Boundary terms in a cluster bound for the Hubbard model on the zigzag ladder at n = 7/5

Spin-½ electrons move on an infinite one-dimensional lattice. The bonds are of two types:
  α (first neighbours): j–(j+1), with t = 1
  β (second neighbours): j–(j+2), with t = 0.8
Each site has four bonds.

  H = −Σ_bonds t T_ij + Σ_sites U d_i,

with T_ij = Σ_σ (c†_iσ c_jσ + h.c.), n_i = n_i↑ + n_i↓ and d_i = n_i↑ n_i↓. Here U = 3. There are n = 7/5 electrons per site, and e is the ground-state energy per site.

Take 5 consecutive sites, numbered 1 to 5. Which equalities between the means of equivalent operators raise its lower bound on e most, starting from equal weights?

Bounds are rounded outwards (lower ones down, upper ones up). Gaps and percentages come from the printed numbers.

Averaging a ground state over the lattice's symmetries keeps its energy and gives equivalent terms equal means. So if a cluster operator h has the same total coefficient, for each type of term, as one cell of H − μ Σ n_i, then e − 1.4μ = ⟨h⟩, which is at least the lowest level λ of h over all sectors of particle number and Sᶻ. Each bound has its own best μ, and a cluster's means refer to a mixture of the lowest states of h with the right density. The cluster has the bonds α 12 23 34 45, β 13 24 35. Equal weights give
  h = −0.25(T_12 + T_23 + T_34 + T_45) − (4/15)(T_13 + T_24 + T_35) + 0.6(d_1 + d_2 + d_3 + d_4 + d_5) − μ[0.2(n_1 + n_2 + n_3 + n_4 + n_5)],
and e ≥ 0.1261 at μ ≈ 3.81. The largest sector has 100 states. Some of the means that should agree are (uncertified)
  d_1 0.517, d_2 0.365, d_3 0.393;
  T_12 0.804, T_23 0.190;
  T_13 0.651, T_24 1.217;
  n_1 1.499, n_2 1.305, n_3 1.392.

Upper bounds come from trial states. Uncorrelated sites, filled at random so as to minimize just the on-site terms, have energy 1.2. A Hartree–Fock state in a quadrupled cell (local spins up to 0.14, hardly any net spin) gives e ≤ 0.4363. Matrix-product states of bond dimension 16, 40 and 100 give e ≤ 0.3707, 0.3502 and 0.3444. A gap is the distance from a lower bound to 0.3444, relative to the energy 1.2 − 0.3444 = 0.8556 gained over the uncorrelated sites.

If operators F and G are equivalent in the lattice, a multiple of F − G may be added to h, and the best one forces ⟨F⟩ = ⟨G⟩. Below, operators are averaged over the permutations generated by (1 5)(2 4). We write S_i for the spin at i, Y_ij = Σ_σ (c†_iσ c_jσ + h.c.)(n_i,−σ − n_j,−σ)² and S_ij = ½ c†_i σ c_j + h.c. (σ being the Pauli matrices). For the five types of operator whose means disagree most, among simple ones on up to three orbitals, imposing just the most violated relation gives
  n_1 T_24 − n_2 T_35, with mean 1.068: e ≥ 0.1643;
  n_3 T_24 − n_2 T_13, with mean 0.900: e ≥ 0.1570;
  n_3 T_12 − n_1 T_23, with mean 0.885: e ≥ 0.1683;
  n_2 T_45 − n_1 T_34, with mean 0.795: e ≥ 0.1709;
  Y_24 − Y_13, with mean 0.685: e ≥ 0.1582.
Each step below makes such trials and keeps the best, reoptimizing all coefficients.
step | F | G | ⟨F⟩, ⟨G⟩ before | both after | lower bound | its rise as a share of the starting gap
1 | n_2 T_45 | n_1 T_34 | 1.237, 0.442 | 0.811 | 0.1709 | 21%
2 | n_1 n_2 | n_2 n_3 | 1.963, 1.609 | 1.845 | 0.1956 | 11%
3 | Y_24 | Y_13 | 0.480, 0.170 | 0.321 | 0.2003 | 2.2%
4 | S_2·S_45 | S_1·S_34 | 0.238, 0.163 | 0.199 | 0.2057 | 2.5%
5 | n_2 d_3 | n_2 d_1 | 0.576, 0.534 | 0.551 | 0.2113 | 2.6%
6 | d_2 T_13 | d_3 T_24 | 0.387, 0.340 | 0.370 | 0.2126 | 0.6%
7 | Y_12 | Y_23 | 0.127, 0.096 | 0.106 | 0.2139 | 0.6%
8 | S_2·S_34 | S_1·S_23 | −0.035, −0.062 | −0.048 | 0.2150 | 0.5%
9 | n_1 n_3 n_4 | n_1 n_2 n_4 | 2.394, 2.369 | 2.383 | 0.2156 | 0.3%
10 | n_3 d_2 | n_2 d_1 | 0.570, 0.557 | 0.563 | 0.2161 | 0.2%
11 | n_2 S_3·S_5 | n_1 S_2·S_4 | −0.169, −0.181 | −0.172 | 0.2166 | 0.2%
12 | n_2 T_35 | n_1 T_24 | 1.350, 1.338 | 1.337 | 0.2169 | 0.1%

At step 2 the largest mismatch, 0.589 between n_1 T_24 and n_2 T_35, would have gained 0.0064, against 0.0247 for the one kept. Steps 1, 2, 3, 4, 5, 6, 7, 8, 9, 10, 11 and 12 bring in operators that h did not contain. Rounded to three decimals, the final certificate, at μ = 4.04, adds to h
  0.073(n_2 T_45 − n_1 T_34) + 0.586(n_1 n_2 − n_2 n_3) − 0.03(Y_24 − Y_13) + 0.216(S_2·S_45 − S_1·S_34) + 0.274(n_2 d_3 − n_2 d_1) + 0.073(d_2 T_13 − d_3 T_24) + 0.16(Y_12 − Y_23) + 0.06(S_2·S_34 − S_1·S_23) + 0.129(n_1 n_3 n_4 − n_1 n_2 n_4) + 0.19(n_3 d_2 − n_2 d_1) + 0.079(n_2 S_3·S_5 − n_1 S_2·S_4) + 0.052(n_2 T_35 − n_1 T_24).
With 0, 1, 2, … electrons the lowest levels are about 0.00, −1.56, −3.17, −4.01, −4.61, −5.09, −5.439, −5.439, −5.439, −5.28, −5.08. The proved minimum gives e ≥ −5.4395 + 4.04 × 1.4 = 0.2165. A separate certificate, not shown, has less rounded coefficients, and its own minimum over all particle numbers gives 0.2169.

Optimizing the weights of H's terms imposes 6 relations and gives 0.2130. Whole families, with P_ij = c†_i↑ c†_i↓ c_j↓ c_j↑ + h.c., X_ij = Σ_σ (c†_iσ c_jσ + h.c.) n_i,−σ and R_kij = c†_k↑ c†_k↓ (c_i↓ c_j↑ + c_j↓ c_i↑) + h.c., add to that:
family | more relations | lower bound | share of that gap closed
+ n_k S_i·S_j | 6 | 0.2165 | 2.7%
+ d_k S_i·S_j | 6 | 0.2164 | 2.6%
+ n_k T_ij | 6 | 0.2159 | 2.2%
+ R_kij | 6 | 0.2159 | 2.2%
+ d_k T_ij | 6 | 0.2158 | 2.1%
+ X_ij | 6 | 0.2151 | 1.6%
+ S_k·S_ij | 6 | 0.2149 | 1.4%
+ n_i d_j | 6 | 0.2148 | 1.4%
+ n_i n_j | 2 | 0.2142 | 0.9%
+ d_i d_j | 2 | 0.2142 | 0.9%
+ n_k n_i n_j | 2 | 0.2135 | 0.4%
+ P_ij | 2 | 0.2132 | 0.2%
+ S_i·S_j | 2 | 0.2132 | 0.2%
+ Y_ij | 2 | 0.2132 | 0.2%
+ the families on up to two orbitals together | 22 | 0.2184 | 4.1%
+ the families on up to three orbitals together | 60 | 0.2199 | 5.3%
The first eight families' largest mismatches at the optimized weights are n_2 S_3·S_5 −0.152 against n_1 S_2·S_4 −0.164; d_3 S_1·S_4 −0.092 against d_2 S_1·S_4 −0.102; n_1 T_23 0.494 against n_3 T_12 0.471; R_213 0.020 against R_324 0.007; d_1 T_23 0.114 against d_3 T_12 0.090; X_32 0.342 against X_21 0.331; S_2·S_45 0.212 against S_1·S_34 0.186; n_2 d_3 0.564 against n_1 d_2 0.550.
The last row took 1 s from a warm start, and the twelve chosen relations reach 97% of its gain over their starting point.

The gap 0.1245 of the best bound splits among the terms of H by the difference of their uncertified means:
term | coefficient per site | mean in the bound | in the best trial state | part of the gap
d_i | 3 | 0.436 | 0.430 | −0.018
T_ij on α bonds | −1 | 0.376 | 0.422 | −0.046
T_ij on β bonds | −0.8 | 0.891 | 0.655 | 0.189

Result: 0.2199 ≤ e ≤ 0.3444, a gap of 15%. The lower bound comes from adding the families on up to three orbitals together, by a separate certificate that is not shown. The best mean-field energy found, 0.4363, is too high by 0.0919 to 0.2164.